A massless particle in the isochrone potential in one dimension: local-energy bounds for a nonlocal operator

In the continuum in one dimension (ħ = c = 1), H = |p| + V(r), where |p| = √(−∇²), r = |x| and V = −20/(1 + √(1 + r²)). Bound the lowest level E for even parity and odd parity. Gaps are relative to the binding energy.

Bounds are rounded outwards (lower ones down, upper ones up). Gaps come from the printed numbers.

Dividing out x turns the odd sector into the radial problem in D = 3 dimensions, and the even one has D = 1. The kernel of |p| is negative off the diagonal, so Barta's inequality survives: E ≥ inf L, with L = V + (|p|ψ)/ψ, for any positive ψ. Take ψ = z^h Q(z), with z = a²/(a² + r²), h = (D + 1)/2 and a polynomial Q. Since z^h is the Poisson kernel, |p| acts on it by a derivative in a, and further derivatives give |p|z^(h+j) = z^h Tⱼ(z)/a, with T₀ = 2hz − 1 and Tⱼ₊₁ = Tⱼ + [Tⱼ/2 − (1 − z)(hTⱼ + zTⱼ′)]/(h + j). For each number of terms, a is chosen anew and linear programs choose Q, which is rounded to integers, and interval arithmetic proves each infimum. The tables show L at a few radii, the Ritz upper bound from the same functions, and the gap between the two bounds.

For even parity, D = 1, and the recursion starts with T₀ = −1 + 2z, T₁ = −1/2 − 2z + 4z², T₂ = −3/8 − 3z/4 − 3z² + 6z³ and T₃ = −5/16 − z/2 − z² − 4z³ + 8z⁴.
- a = 0.8 and Q = 1 give L = V + (−5 + 10z)/4 ≥ −8.9, tightest at r ≈ 0.51. This ψ has ⟨|p|⟩ = 5/8 and ⟨V⟩ ≈ −9.3043.
- a = 1.2 and Q = 1 + 16z give L = V + (−45 − 150z + 320z²)/(6Q) ≥ −8.776, tightest at r ≈ 0.23.
- a = 1 and Q = 3 + 52z − 20z² give L = V + (−43 − 166z + 536z² − 240z³)/(2Q) ≥ −8.758, tightest at r ≈ 0 and 0.78.
- a = 1.5 and Q = 4 + 31z + 30z² + 50z³ give L = V + (−371 − 812z − 128z² − 160z³ + 3200z⁴)/(12Q) ≥ −8.7472, tightest at r = 0.
- a = 1.5 and Q = 109 + 672z + 801z² + 2062z³ − 1256z⁴ + 559z⁵ give L ≥ −8.74409, tightest at r = 0.
terms | L(0.06) | L(0.2) | L(0.4) | L(0.8) | L(2) | lower | upper | gap | lower bound's time
1 | −8.76 | −8.80 | −8.88 | −8.77 | −7.09 | −8.9 | −8.679 | 2.5% | 5 ms
2 | −8.775 | −8.775 | −8.772 | −8.707 | −8.163 | −8.776 | −8.7435 | 0.37% | 0.1 s
3 | −8.756 | −8.749 | −8.742 | −8.757 | −8.430 | −8.758 | −8.7439 | 0.16% | 0.2 s
4 | −8.7469 | −8.7456 | −8.7436 | −8.7464 | −8.6499 | −8.7472 | −8.74401 | 0.036% | 0.2 s
6 | −8.744077 | −8.744059 | −8.744066 | −8.743986 | −8.74171 | −8.74409 | −8.7440172 | 0.00083% | 0.3 s
With up to eight terms Ritz reaches −8.7440172, which leaves a gap of 0.00083% of the binding energy, itself about 8.74.

For odd parity, D = 3, and the recursion starts with T₀ = −1 + 4z, T₁ = −1/4 − 2z + 6z², T₂ = −1/8 − z/2 − 3z² + 8z³ and T₃ = −5/64 − z/4 − 3z²/4 − 4z³ + 10z⁴.
- a = 1 and Q = 1 give L = V + (−1 + 4z) ≥ −7.34, tightest at r ≈ 0.79. This ψ has ⟨|p|⟩ = 3/2 and ⟨V⟩ ≈ −8.6498.
- a = 1.2 and Q = 1 + 2z give L = V + (−5 + 40z²)/(4Q) ≥ −7.285, tightest at r ≈ 0.82.
- a = 1.5 and Q = 2 + 24z + 79z² give L = V + (−143 − 636z − 744z² + 5056z³)/(12Q) ≥ −7.1961, tightest at r ≈ 0 and 1.0.
- a = 1.5 and Q = 80 + 211z + 3416z² − 1159z³ + 117z⁴ + 200z⁵ give L ≥ −7.18952, tightest at r ≈ 1.1.
- With four terms the search removed under 15% of the error, so no bound is listed.
terms | L(0.15) | L(0.4) | L(0.8) | L(1.5) | L(4) | lower | upper | gap | lower bound's time
1 | −7.03 | −7.18 | −7.33 | −6.91 | −4.67 | −7.34 | −7.149 | 2.7% | 5 ms
2 | −7.100 | −7.183 | −7.284 | −6.983 | −4.918 | −7.285 | −7.1836 | 1.4% | 0.1 s
3 | −7.1948 | −7.1906 | −7.1935 | −7.1728 | −6.924 | −7.1961 | −7.18943 | 0.093% | 0.1 s
6 | −7.189458 | −7.189482 | −7.189507 | −7.189330 | −7.089 | −7.18952 | −7.1894509 | 0.00096% | 0.2 s
With up to eight terms Ritz reaches −7.1894509, which leaves a gap of 0.00096% of the binding energy, itself about 7.19.

The step from even parity to odd parity is between 1.55449 and 1.55464.